Ca¹⁸⁺, lowest ³S state: finding a lower bound with a short, complete proof

Electrons 1 and 2 move around a fixed nucleus of charge 20. Their distances from it are a and b, and from each other u, and ∇ acts on the coordinates of both. E is the lowest level with orbital angular momentum 0 whose spatial wave function is antisymmetric in 1 and 2. In units of 1/20 bohr and 400 hartree
  H = −∇²/2 + V, with V = −1/a − 1/b + 1/(20u).
A large variational calculation gives a computed E, which guides the searches but is not used in the proofs. The task is to prove a lower bound without a basis set, and to find an upper bound.

Use Hylleraas's coordinates s = a + b, t = a − b and u. Let p = ab, and let c = (a² + b² − u²)/(2ab) be the cosine of the angle at the nucleus. So V = 1/(20u) − s/p, and the configurations are |t| ≤ u ≤ s. The lowest state is unique and has no nodes beyond those that its symmetry forces, so it is χ times a function of s, t and u that is even in t, where χ = st. As ∇²χ = 0, ∇²(χf) = χΔf, where Δf = ∇²f + 2∇χ·∇f/χ. Then
  |∇s|² = 2, |∇t|² = 2, |∇u|² = 2, ∇s·∇t = 0, ∇s·∇u = s(1 − c)/u, ∇t·∇u = t(1 + c)/u, Δs = 4/s + 2s/p, Δt = 4/t − 2t/p, Δu = 8/u.

The local energy of φ = χ exp(−S) is
  W = Hφ/φ = V + ΔS/2 − |∇S|²/2.
For any state ψ of this form, integration by parts gives ⟨ψ|H − W|ψ⟩ = ∫|∇ψ − ψ∇φ/φ|²/2 ≥ 0, so E ≥ inf W (Barta's inequality). Here S must be finite inside the region. It may have cusps, but no kink across a surface, which would add a delta function to W. To be checked by hand, the proof must be short, so allow at most 60 terms in the numerator of W minus a constant, as one fraction in s, t and u. Limits are for ε → 0⁺. Proved bounds are rounded outwards.

A beam search adds simple terms to S one at a time, within that limit, with constants sized from the variational calculation. At each step it keeps up to three forms of S, judged by their gap to the computed E and the length of the numerator, and in all it tries about 120. The steps below retrace the start of the winning form, and show in hindsight that all but the last fall short of the final bound. Each new term is compared with others that are picked afterwards, from those that do clearly worse, or from the best few of those that are too long for the search.

Start with S = αs, for which
  W = 2α/s + 1/(20u) − α² + (α − 1)s/p.
A search over simple configurations finds a few that bound inf W from above.
  At s = 2 + ε, t = 2, u = 2 (electron 2 at the nucleus, in line on the same side of the nucleus), εW tends to C₁ = 2α − 2, which must not be negative.
  At s = 1/ε, t = 0, u = 1/ε (both far away, in line on opposite sides of the nucleus), W tends to W₁ = −α².
So inf W ≤ W₁ + C₁ = −α² + 2α − 2 = −1 − (α − 1)². Whatever the coefficients, that is at most −1.

Some candidates for a term βf, with all the coefficients optimized (computed):
  f | terms in the numerator | best β | inf W
  t²/s | 8 | −0.085 | −0.72
  st²/(s² + t²) | 14 | −0.23 | −0.86
  u²/(20 + s)² | 42 | no gain (meaning under about 1% of what is left to gain)
  t²u/s² | 17 | −0.048 | −0.85
  u³/(10 + s)³ | 70 | no gain
  ln(3 + s − u) | 24 | no gain
The winning form has f = t²/s, for which Δf = 12/s − 6t²/(sp), so that S = αs + βt²/s.
The winning form has one more term, s²/(20 + s), which raises inf W to about −0.651 (computed). But no short proof is found beyond this step, so stop here.
This step's optimum has α ≈ 0.744 and β ≈ −0.0854. To leave room to round the coefficients, aim for E ≥ −0.73.

Round the coefficients to fractions one at a time, optimizing the rest again. Repeat with larger denominators, and keep the shortest proof found. With S = 149s/200 − 17t²/(200s),
  ∂S/∂s = 149/200 + 17t²/(200s²)
  ∂S/∂t = −17t/(100s)
  ∂S/∂u = 0
  ΔS = 49/(25s) + 149s/(100p) + 51t²/(100sp)
Multiply W + 0.73 by D = 40000s⁴u(s² − t²), which is positive, one part at a time:
  D(V + 0.73) = 2000s⁶ − 160000s⁵u − 2000s⁴t² + 29200s⁶u − 29200s⁴t²u
  DΔS/2 = 158400s⁵u + 1600s³t²u
  D|∇S|²/2 = u(149s² + 17t²)²(s² − t²) + 1156s²t²u(s² − t²)
    = 22201s⁶u − 15979s⁴t²u − 5933s²t⁴u − 289t⁶u
  N = D(W + 0.73) = 2000s⁶ − 1600s⁵u − 2000s⁴t² + 1600s³t²u + 6999s⁶u − 13221s⁴t²u + 5933s²t⁴u + 289t⁶u
Take out squares, and factors that can't be negative in any configuration:
  N = 8s⁴(50 + 61u)(s² − t²) + 17u(383s² + 17t²)(s² − t²)² + 1600s³(s − u)(s² − t²)
In the final forms, every term is a product of squares and of factors that are nonnegative in the allowed ranges, so W ≥ −0.73 everywhere, and E ≥ −0.73.

For an upper bound, try ψ = χP exp(−S), with S = αs and P a polynomial. With the parameters optimized (computed), a constant polynomial gives −0.594.
For one more term in it, nine candidates are tried. The best, and a few of those that do clearly worse, would give:
  s²: −0.594
  t²: −0.615
  t⁴: −0.609
  t²u: −0.613
Keep t².

Take S = 7s/9 and P = 26 + t². By the variational principle E ≤ ⟨WP² + |∇P|²/2⟩/⟨P²⟩, where ⟨X⟩ is the mean of X with weight |χ|² exp(−2S). Here
  W = V + ΔS/2 − |∇S|²/2 = 14/(9s) + 1/(20u) − 49/81 − 2s/(9p)
  P² = 676 + 52t² + t⁴
  |∇P|²/2 = 4t²
The volume element times |χ|² is proportional to s²t²u(s² − t²), with t from 0 to u, u from 0 to s and s from 0 to ∞. Every integral is then a sum of ∫sˡtᵐuⁿ exp(−ks) = (l + m + n + 2)!/((m + 1)(m + n + 2)kˡ⁺ᵐ⁺ⁿ⁺³). This gives ⟨1/s⟩ = 14/81, ⟨1/u⟩ = 49/216, ⟨s/p⟩ = 98/81, ⟨t²/s⟩ = 15/7, ⟨t²/u⟩ = 585/224, ⟨st²/p⟩ = 135/7, ⟨t²⟩ = 1485/98, ⟨t⁴/s⟩ ≈ 53.13, ⟨t⁴/u⟩ ≈ 62.10, ⟨st⁴/p⟩ ≈ 584.5 and ⟨t⁴⟩ ≈ 444.0.
With the exact means, ⟨P²⟩ ≈ 1908 and ⟨WP² + |∇P|²/2⟩ ≈ −1173, which proves E ≤ −0.614.

Together, −0.73 ≤ E ≤ −0.614, a window of 0.116. The continuum for this symmetry starts at −0.5, so the state is bound.